Is there a gap in a weighted Motzkin chain?

Each site of an infinite chain has the states |0⟩, |u⟩, |d⟩, and H = Σhᵢ, where hᵢ acts on 2 consecutive sites as P₁ + P₂ + P₃, with orthogonal projectors on
P₁: |0u⟩ − |u0⟩
P₂: |d0⟩ − 2|0d⟩
P₃: 2|00⟩ − 3|ud⟩
Bound Δ, the infimum of the positive spectrum over all finite defects and domain walls between zero-energy states.

Lower bounds on the levels εₘ are rounded down.

The moves conserve the count N(u) − N(d). Up to period 3, the repeating patterns on which no term acts are u and d.

On 3 sites, h₁+h₂ splits the strings on which it acts into connected classes:
000 0ud u0d ud0: [[80,−60,0,−60], [−60,155,−65,0], [0,−65,169,−52], [−60,0,−52,116]]/130, characteristic polynomial 1690x⁴ − 6760x³ + 8485x² − 3450x + 36, eigenvalues 0.0107, 0.975, 1.02, 1.99
00u 0u0 u00 uud udu: [[21,−13,0,0,−12], [−13,26,−13,0,0], [0,−13,21,−12,0], [0,0,−12,18,0], [−12,0,0,0,18]]/26, characteristic polynomial x(26x² − 39x + 9)(26x² − 65x + 35), eigenvalues 0, (39 − 3√65)/52, (65 − 3√65)/52, (39 + 3√65)/52, (65 + 3√65)/52
00d 0d0 udd d00 dud: [[72,−26,−30,0,0], [−26,65,0,−26,0], [−30,0,45,0,0], [0,−26,0,33,−30], [0,0,0,−30,45]]/65, characteristic polynomial x(4225x⁴ − 16900x³ + 23374x² − 12948x + 2313), eigenvalues 0, 0.342, 0.813, 1.19, 1.66
0uu u0u uu0: [[1,−1,0], [−1,2,−1], [0,−1,1]]/2, eigenvalues 0, 1/2, 3/2
0du d0u du0: [[8,−4,0], [−4,7,−5], [0,−5,5]]/10, characteristic polynomial x(10x² − 20x + 9), eigenvalues 0, (10 − √10)/10, (10 + √10)/10
0dd d0d dd0: [[4,−2,0], [−2,5,−2], [0,−2,1]]/5, eigenvalues 0, 3/5, 7/5

Lower bounds. Let εₘ be the least nonzero level of m consecutive terms with open ends. Terms more than 1 apart commute, so their products are ≥ 0, and ‖h‖ ≤ 1. Squaring the block and adding its translates, as Knabe did, then gives Δ ≥ (mεₘ − 1)/(m − 1), which no length below makes positive. A semidefinite program also looks for a γ for which H² − γH splits into positive m-term pieces and positive distant products, so Δ ≥ γ.
m | largest matrix | εₘ ≥ | in the class of | unknowns in the program | γ | seconds
2 | 5 | 0.0107 | 000 | 3 | fails (≈ −0.55) | 0.02
3 | 12 | 0.00659 | 000u | 39 | fails (≈ −0.059) | 0.05
4 | 30 | 0.00444 | 000uu | 333 | fails (≈ −0.018) | 0.1
5 | 76 | 0.00319 | 000uuu | – | not run | 0.03
6 | 196 | 0.00240 | 000uuuu | – | not run | 0.1

Upper bounds. H maps a finite defect in such patterns only to other shapes and positions of it, and any positive level among these is at least Δ (z is the Bloch phase per step, tried at ±1). A search of hundreds of defects for low levels gave these examples:
- …ddd 0 ddd… only hops, in steps of 1. On it 5H = 5 − 2z − 2z⁻¹. At z = 1 this is 1/5.
- …uuu 0 uuu… only hops, in steps of 1. On it 2H = 2 − z − z⁻¹. Its rank is 0 at z = 1 but 1 at z = −1. So a band rises continuously from zero, as about 0.50 times the squared change in wave number.

Hence Δ = 0, and no block of any length could give a positive bound.